Three lower bounds compared for a quadratic-plus-quartic potential in five dimensions

(a) A particle in five dimensions has H = −∇² + V with V = r⁴/20 + r²/4 (ħ²/2m = 1). E₀ is its lowest energy with angular momentum ℓ = 2. Bound E₀ by a solvable potential, by a factorization and by Temple's inequality.
(b) As in (a), with V = r⁴ + r²/4.

Bounds are rounded outwards (lower ones down, upper ones up), and energy variances are rounded up. Gaps, percentages and ratios of misses come from the rounded numbers as printed.

(a) Writing ψ = r²Yf(r), with Y a spherical harmonic, makes f a radial function in 9 dimensions, with ∇²f = f″ + 8f′/r and weight r⁸.

The harmonic potential V₀ = 25r²/36 has levels eₙ = (5/6)(4n + 9). Since
  V − V₀ + 80/81 = r⁴/20 − 4r²/9 + 80/81 = (1/20)(r² − 40/9)² ≥ 0
min–max gives E₀ ≥ 15/2 − 80/81 = 1055/162.

For real W(r), integrating ‖f′ + Wf‖² by parts gives H = A†A + U, with A = d/dr + W and U = V + div W − W², where div W = W′ + 8W/r (it is enough to treat f that vanish near r = 0). As A†A ≥ 0, E₀ ≥ inf U, and a number lies under U if the difference can be written with no negative term. With W = br² + ar, U = (1/20 − b²)r⁴ − 2abr³ + (1/4 − a²)r² + 10br + 9a, and inf U is largest near a = 0.743 and b = 0.0657. For W = 3r²/50 + 19r/25,
  div W = 3r/5 + 171/25 and W² = 9r⁴/2500 + 57r³/625 + 361r²/625
  U = 29r⁴/625 − 57r³/625 − 819r²/2500 + 3r/5 + 171/25
  U − 20/3 = r(r − 19/8)²(29r/625 + 323/2500) + (39/1600)(r − 8/3)² + 197r/160000 ≥ 0
so E₀ ≥ 20/3 > 6.666.

Let E₁ be the next level in this sector. The harmonic potential V₀ = r² has levels eₙ = 4n + 9. Since
  V − V₀ + 17/6 = r⁴/20 − 3r²/4 + 17/6 = (1/20)(r² − 15/2)² + 1/48 ≥ 0
min–max gives E₁ ≥ 13 − 17/6 = 61/6. If E₁ ≥ ρ, then (H − E₀)(H − ρ) ≥ 0, so a state of mean energy η < ρ and variance σ² gives Temple's bounds η − σ²/(ρ − η) ≤ E₀ ≤ η.

For f = φ = e^(−9r²/20), (H − 81/10)f = (r⁴/20 − 14r²/25)φ. Averaging over the normalized φ², ⟨rⁿ⁺²⟩/⟨rⁿ⟩ = 5(n + 9)/9, so ⟨r²⟩ = 5, ⟨r⁴⟩ = 275/9, ⟨r⁶⟩ = 17875/81 and ⟨r⁸⟩ = 446875/243. Then
  (f, (H − 81/10)f) = ⟨r⁴/20 − 14r²/25⟩ = 55/36 − 14/5 = −229/180
  ‖(H − 81/10)f‖² = ⟨r⁸/400 − 7r⁶/125 + 196r⁴/625⟩ = 17875/3888 − 1001/81 + 2156/225 = 177067/97200
so η = 81/10 − 229/180 = 1229/180 and σ² = 177067/97200 − (229/180)² = 1234/6075. Thus E₀ ≥ 1229/180 − (1234/6075)/(61/6 − 1229/180) > 6.766.

So 6.766 ≤ E₀ ≤ 6.828, a gap of 0.91% of the height above the bottom of the well. Numerically (uncertified) E₀ ≈ 6.8056. On the same scale the lower bounds 6.512, 6.666 and 6.766 miss it by 4.3%, 2.1% and 0.58%, and the upper by 0.33%. Here Temple's inequality comes 0.1396/0.0396 ≈ 3.5 times closer than the factorization.

(b) The harmonic potential V₀ = 4r² has levels eₙ = 2(4n + 9). Since
  V − V₀ + 225/64 = r⁴ − 15r²/4 + 225/64 = (r² − 15/8)² ≥ 0
min–max gives E₀ ≥ 18 − 225/64 = 927/64.

With W = br² + a, U = (1 − b²)r⁴ + (1/4 − 2ab)r² + 10br − a² + 8a/r, and inf U is largest near a = 1.11 and b = 0.989. For W = 39r²/40 + 9/8,
  div W = 39r/4 + 9/r and W² = 1521r⁴/1600 + 351r²/160 + 81/64
  U = 79r⁴/1600 − 311r²/160 + 39r/4 − 81/64 + 9/r
  r(U − 759/50) = 79r⁵/1600 − 311r³/160 + 39r²/4 − 26313r/1600 + 9 = (r − 4/3)²[(r − 3)²(79r/1600 + 1027/2400) + 85r/192 + 4843/4320] + (1/16)(r − 8/5)² + 167r/129600 + 2/6075 ≥ 0
so E₀ ≥ 759/50 = 15.18.

The harmonic potential V₀ = 25r²/4 has levels eₙ = (5/2)(4n + 9). Since
  V − V₀ + 9 = r⁴ − 6r² + 9 = (r² − 3)² ≥ 0
min–max gives E₁ ≥ 65/2 − 9 = 47/2.

For f = φ = e^(−9r²/8), (H − 81/4)f = (r⁴ − 77r²/16)φ. Averaging over the normalized φ², ⟨rⁿ⁺²⟩/⟨rⁿ⟩ = 2(n + 9)/9, so ⟨r²⟩ = 2, ⟨r⁴⟩ = 44/9, ⟨r⁶⟩ = 1144/81 and ⟨r⁸⟩ = 11440/243. Then
  (f, (H − 81/4)f) = ⟨r⁴ − 77r²/16⟩ = 44/9 − 77/8 = −341/72
  ‖(H − 81/4)f‖² = ⟨r⁸ − 77r⁶/8 + 5929r⁴/256⟩ = 11440/243 − 11011/81 + 65219/576 = 378961/15552
so η = 81/4 − 341/72 = 1117/72 and σ² = 378961/15552 − (341/72)² < 1.94. Thus E₀ ≥ 1117/72 − 1.94/(47/2 − 1117/72) > 15.270.

So 15.270 ≤ E₀ ≤ 15.514, a gap of 1.6% of the height above the bottom of the well. Numerically (uncertified) E₀ ≈ 15.4314. On the same scale the lower bounds 14.484, 15.180 and 15.270 miss it by 6.1%, 1.6% and 1.0%, and the upper by 0.54%. Here Temple's inequality comes 0.2514/0.1614 ≈ 1.6 times closer than the factorization.